A donor with mass ratio 0.25 in a magnetic field of 1.5, odd in z: a moment bootstrap for the energy, and which identities to add

An electron moves at distance r from a charge 1 fixed at the origin, and at distance ρ from the z axis. Its mass is 0.25 along z and 1 across, so throughout, the z terms of ∇² and of products of gradients are divided by 0.25. A magnetic field of strength 1.5 is parallel to z. In the symmetric gauge, and with spin left out, it adds 1.5²/8 times the squared distance from the axis. E is the lowest level with angular momentum 0 about the z axis that is odd in z. In the crystal's effective atomic units
  H = −∇²/2 + V, with V = 9ρ²/32 − 1/r.
A large variational calculation gives E ≈ 0.644658 (computed), and the continuum for this symmetry starts at 0.75. The task is to prove a lower bound without a basis set.

The configurations are 0 ≤ ρ ≤ r. The lowest state is unique and has no nodes beyond those that its symmetry forces, so it is χ times a function of r and ρ, where χ = z. As ∇²χ = 0, ∇²(χf) = χΔf, where Δf = ∇²f + 2∇χ·∇f/χ. Then
  |∇r|² = 4 − 3ρ²/r², |∇ρ|² = 1, ∇r·∇ρ = ρ/r, Δr = 10/r + 3ρ²/r³, Δρ = 1/ρ.

Let ψ be the lowest state, ⟨X⟩ the mean of X with weight |ψ|², and g = ∇ ln(ψ/χ). For any function f, ⟨f(H − E)⟩ = 0, which after integrating by parts reads
  ⟨f|g|²/2 + f(V − E) − Δf/4⟩ = 0.
For any vector field Y, integrating by parts gives
  ⟨Y·g + div Y/2⟩ = 0,
where div includes the weight |χ|², so that div(h∇v) = ∇h·∇v + hΔv. Here Y and ∇f must stay bounded near the charges, have no jumps, and grow at most like a power, so that no boundary term is left. The bootstrap keeps a few of these identities, forgets that they come from a wave function, and allows any probability distribution of the configuration and of g that satisfies them. The bound is the lowest energy of any allowed distribution. An identity that this distribution already satisfies can't improve it alone. One that it violates may not either, if other distributions tie with it. To prove a bound, add the identities with multipliers, so that f and Y become sums, and κ multiplies the virial theorem, ⟨|g|²/2 − V′/2⟩ = 0, where V′ is the derivative of V with respect to a dilation, which multiplies each term by its degree in length. Completing the square in g gives
  ⟨f(V − E) − κV′/2 − Δf/4 + div Y/2 − |Y|²/(2(f + κ))⟩ ≤ 0, provided that f ≥ 0 and f + κ ≥ 0.
So if the function in these brackets is nowhere negative with E₀ in place of E, then (E − E₀)⟨f⟩ ≥ 0, and E ≥ E₀. “Proved” means that this was verified rigorously for all configurations by Bernstein subdivision. Proved bounds are rounded down, and the gaps and their percentages come from the bounds and E as printed. Limits are for ε → 0⁺, and a vanishing probability can still add to a mean that is large there. The distributions are rounded, so they meet even the kept identities only to within about 3% of their terms.

Each round scans a list of 17 simple identities for single additions, taking each f with its matching Y. It also looks for groups, by adding all the identities up to some degree and, if they gain, dropping the least useful in turn. It sets aside additions that gain too little, are numerically doubtful, or would bring more than 6 new identities or 17 in all. Of the rest it keeps the one with the largest estimate of ln(old gap/new gap)/(n + 1), even if another has a better bound. Here n is the number of identities added, and the gap is to the computed E. Any other additions shown are picked afterwards, and only if their bounds are worse and don't nearly tie. The tests on the distributions also come afterwards, and play no part in the choice.

Start with (1) and (2):
  (1) f = 1: ⟨|g|²⟩/2 + 9⟨ρ²⟩/32 − ⟨1/r⟩ − E = 0.
  (2) Y = ∇r: ⟨∇r·g⟩ + 5⟨1/r⟩ + 3⟨ρ²/r³⟩/2 = 0.
With f = 1 and Y = 0.2∇r, E ≥ −0.08 is proved, which leaves a gap of 0.72 to the computed E.
The allowed distribution with the lowest energy is about this one (computed), which no wave function has:
  probability 0.8 at r = 5, ρ = 0 (along the axis), with g = −0.2∇r
  probability 0.2 at r = 1/ε, ρ = 0 (far away, along the axis), with g = −0.2∇r

Round 1. Some of the candidate identities, tested on this distribution with E = −0.08:
  (3) The virial theorem, from ⟨[H, G]⟩ = 0 for the generator G of dilations: ⟨|g|²⟩/2 − ⟨1/r⟩/2 − 9⟨ρ²⟩/32 = 0.
    Here the left side is 0.0800 − 0.0800 + 0 ≈ 0.0000.
  (4) Y = ρ∇ρ: ⟨ρ∇ρ·g⟩ + 1 = 0.
    Here the left side is 0 + 1.00 ≈ 1.00.
  (5) f = ρ²: ⟨ρ²|g|²⟩/2 − 1 − ⟨ρ²/r⟩ + 9⟨ρ⁴⟩/32 − E⟨ρ²⟩ = 0.
    Here the left side is 0 − 1.00 + 0 + 0 + 0 ≈ −1.00.
  (6) Y = ρ²∇r: ⟨ρ²∇r·g⟩ + 6⟨ρ²/r⟩ + 3⟨ρ⁴/r³⟩/2 = 0.
    Here the left side is 0 + 0 + 0 ≈ 0.00.
  (7) f = r: ⟨r|g|²⟩/2 − 5⟨1/r⟩/2 − 3⟨ρ²/r³⟩/4 − 1 + 9⟨rρ²⟩/32 − E⟨r⟩ = 0.
    Here the left side tends to +∞.
  (8) Y = r∇r: ⟨r∇r·g⟩ + 7 = 0.
    Here the left side tends to −∞.
Adding identities to those kept so far would give (computed):
  (3): no gain (meaning under about 1% of what is left to gain)
  (4): E ≥ 0.63
  (5) and (6): no gain
  (7) and (8): no gain
Keep (4). With f = 1 and Y = 0.2∇r + 0.7095ρ∇ρ, E ≥ 0.6295 is proved, which leaves a gap of 0.015.
The allowed distribution with the lowest energy is about this one (computed), which no wave function has:
  probability 0.43 at r = 1/ε, ρ = 0 (far away, along the axis), with g = −0.2∇r
  probability 0.36 at r = 3, ρ = 1 (at 19° to the axis), with g = −0.2∇r − 0.71∇ρ
  probability 0.21 at r = 2.97, ρ = 2.13 (at 46° to the axis), with g = −0.2∇r − 1.51∇ρ

Round 2. Some of the candidate identities, tested on this distribution with E = 0.6295:
  (3) as above.
    Here the left side is 0.464 − 0.095 − 0.369 ≈ 0.000.
  (7) as above.
    Here the left side tends to −∞.
  (8) as above.
    Here the left side tends to −∞.
  (5) as above.
    Here the left side is 1.47 − 1.00 − 0.44 + 1.32 − 0.83 ≈ 0.52.
  (6) as above.
    Here the left side is −1.85 + 2.64 + 0.27 ≈ 1.06.
Adding identities to those kept so far would give (computed):
  (3): no gain
  (7) and (8): no gain
  (5) and (6): E ≥ 0.6383
Keep (5) and (6). Leaving one of them out would give, for example (computed):
  (5) alone: no gain
With f = 1 + 0.0037ρ² and Y = (0.2 + 0.016ρ²)∇r + 0.722ρ∇ρ, E ≥ 0.6383 is proved, which leaves a gap of 0.0064.
The allowed distribution with the lowest energy is about this one (computed), which no wave function has:
  probability 0.5 at r = 1/ε, ρ = 0 (far away, along the axis), with g = −0.2∇r
  probability 0.5 at r = 4.88, ρ = 1.62 (at 19° to the axis), with g = −0.24∇r − 1.16∇ρ
  probability 0.099ε at r = ε, ρ = 0 (at the origin, along the axis), with g = −0.2∇r

Round 3. Some of the candidate identities, tested on this distribution with E = 0.6383:
  (3) as above.
    Here the left side is 0.475 − 0.101 − 0.369 ≈ 0.005.
  (7) as above.
    Here the left side tends to −∞.
  (8) as above.
    Here the left side tends to −∞.
  (9) f = r²: ⟨r²|g|²⟩/2 − 7 − ⟨r⟩ + 9⟨r²ρ²⟩/32 − E⟨r²⟩ = 0.
    Here the left side tends to −∞.
  (10) Y = r²∇r: ⟨r²∇r·g⟩ + 9⟨r⟩ − 3⟨ρ²/r⟩/2 = 0.
    Here the left side tends to −∞.
  (11) Y = r²ρ∇ρ: ⟨r²ρ∇ρ·g⟩ + ⟨r²⟩ + ⟨ρ²⟩ = 0.
    Here the left side tends to +∞.
Adding identities to those kept so far would give (computed):
  (3): no gain
  (7) and (8): no gain
  (9) and (10): no gain
  (7), (8), (9) and (11): E ≥ 0.6415
Keep (7), (8), (9) and (11). Leaving one of them out would give, for example (computed):
  (7), (8) and (9) alone: no gain
  (7), (9) and (11) alone: E ≥ 0.6387
With f = 1 − 0.0047r + 0.000779r² + 0.0008ρ² and Y = (0.1977 + 0.0033r + 0.003ρ²)∇r + (0.7012ρ + 0.0005r²ρ)∇ρ, E ≥ 0.6414 is proved, which leaves a gap of 0.0033.
One more round was tried, but did not end in a better proved bound.

With 9 identities, the gap is 0.45% of the first one, and 3.1% of the binding energy.